Quantum Max Cut on a graph with 9 vertices and 16 edges

On 9 qubits, hᵢⱼ = (1 − SWAPᵢⱼ)/2 projects on a singlet. Bound the top eigenvalue λ of Σ hᵢⱼ over the 16 edges 1–2, 1–4, 1–6, 2–3, 2–6, 2–8, 3–4, 3–8, 4–5, 4–9, 5–6, 5–7, 6–7, 7–8, 7–9, 8–9.

Bounds are rounded outwards (lower ones down, upper ones up). Percentages come from the printed bounds, and the share of λ that the matching achieves is rounded down.

Any state's score bounds λ from below. A maximum cut, {1,3,5,6,8,9} | {2,4,7}, misses 1–6, 3–8, 5–6, 8–9, and scores 12/2 as a product state. Singlets on the matching 1–2, 3–8, 4–9, 5–7 leave 1/4 on the other edges, and score 4 + 12/4 = 7.

From above, a star of d edges has Σh ≤ (d+1)/2, so the positive parts of 2⟨h⟩ − 1 form a fractional matching. Its dual, yᵢ + yⱼ ≥ 1 with y = 1/2 on every vertex, gives λ ≤ (16 + 4.5)/2 = 10.25.

Squares of Hermitian operators are nonnegative, and expand by h² = h and {hᵢⱼ, hᵢₖ} = (hᵢⱼ + hᵢₖ − hⱼₖ)/2. Images are under the 8 symmetries generated by (2 6)(3 5)(7 8) and (1 3)(5 9)(6 8).
  (5 − 2(h₁₄ + h₃₄ + h₄₅ + h₄₉))² = 25 − 10(h₁₄ + h₃₄ + h₄₅ + h₄₉) − 2(h₁₃ + h₁₅ + h₁₉ + h₃₅ + h₃₉ + h₅₉), weight 3
  (3 − 2(h₁₂ + h₁₆ + h₂₆))² = 9 − 6(h₁₂ + h₁₆ + h₂₆), weight 5, 4 images
The weighted sum is ≥ 0, with constant 3×25 + 4×5×9 = 255. Dropping non-edges, each coefficient of −h should reach 30:
  8 edges like 1–2: 5×6 = 30
  1–4, 3–4, 4–5, 4–9: 3×10 = 30
  2–6, 2–8, 6–7, 7–8: 5×6 = 30
So λ ≤ 255/30 = 8.5.

Diagonalization certifies 8.14601 ≤ λ ≤ 8.14602. Measured from the lower end, the stars are 26% off and these squares 4.3%. At level k of a hierarchy, a semidefinite program finds the best sum of squares of degree-k polynomials in Paulis or swaps:
  Pauli level 1 (8 moments): λ ≤ 11.5001, 41% off
  swap level 1 (67 moments): λ ≤ 8.3980, 3.1% off
  Pauli level 2 (67 moments): λ ≤ 8.3070, 2.0% off
  swap level 1 plus products of two edges (232 moments, 0.2 s): λ ≤ 8.14602, <0.001% off

Uncertified ⟨h⟩ at swap level 1 (in brackets, the top eigenstate), for one edge of each symmetry class: 0.50 (0.47) on 1–2, 0.61 (0.62) on 1–4, 0.49 (0.49) on 2–6. The relaxation puts 12.055 on the 36 pairs within {1…9}, where a total spin ≥ 1/2 allows (9 − 1)(9 + 3)/8 = 12. That constraint alone gives 8.3954, closing 1% of the gap.

Total spin 9/2 scores 0. For each lower total spin S, the top eigenvalue, and its bound from swap level 1 with ⟨hS²⟩ = S(S+1)⟨h⟩ imposed:
  S = 7/2, irrep [8,1], dimension 9 − 1 = 8: 3; bound 3.212
  S = 5/2, irrep [7,2], dimension 36 − 9 = 27: x/2 ≈ 5.802, where x⁴ − 32x³ + 367x² − 1766x + 2944 = 0; bound 5.919
  S = 3/2, irrep [6,3], dimension 84 − 36 = 48: 7.624; bound 7.730
  S = 1/2, irrep [5,4], dimension 126 − 84 = 42: 8.146; bound 8.371
Only S = 1/2 has a bound reaching λ.

By the printed squares alone, the matching achieves 7/8.5 ≥ 82.3% of λ.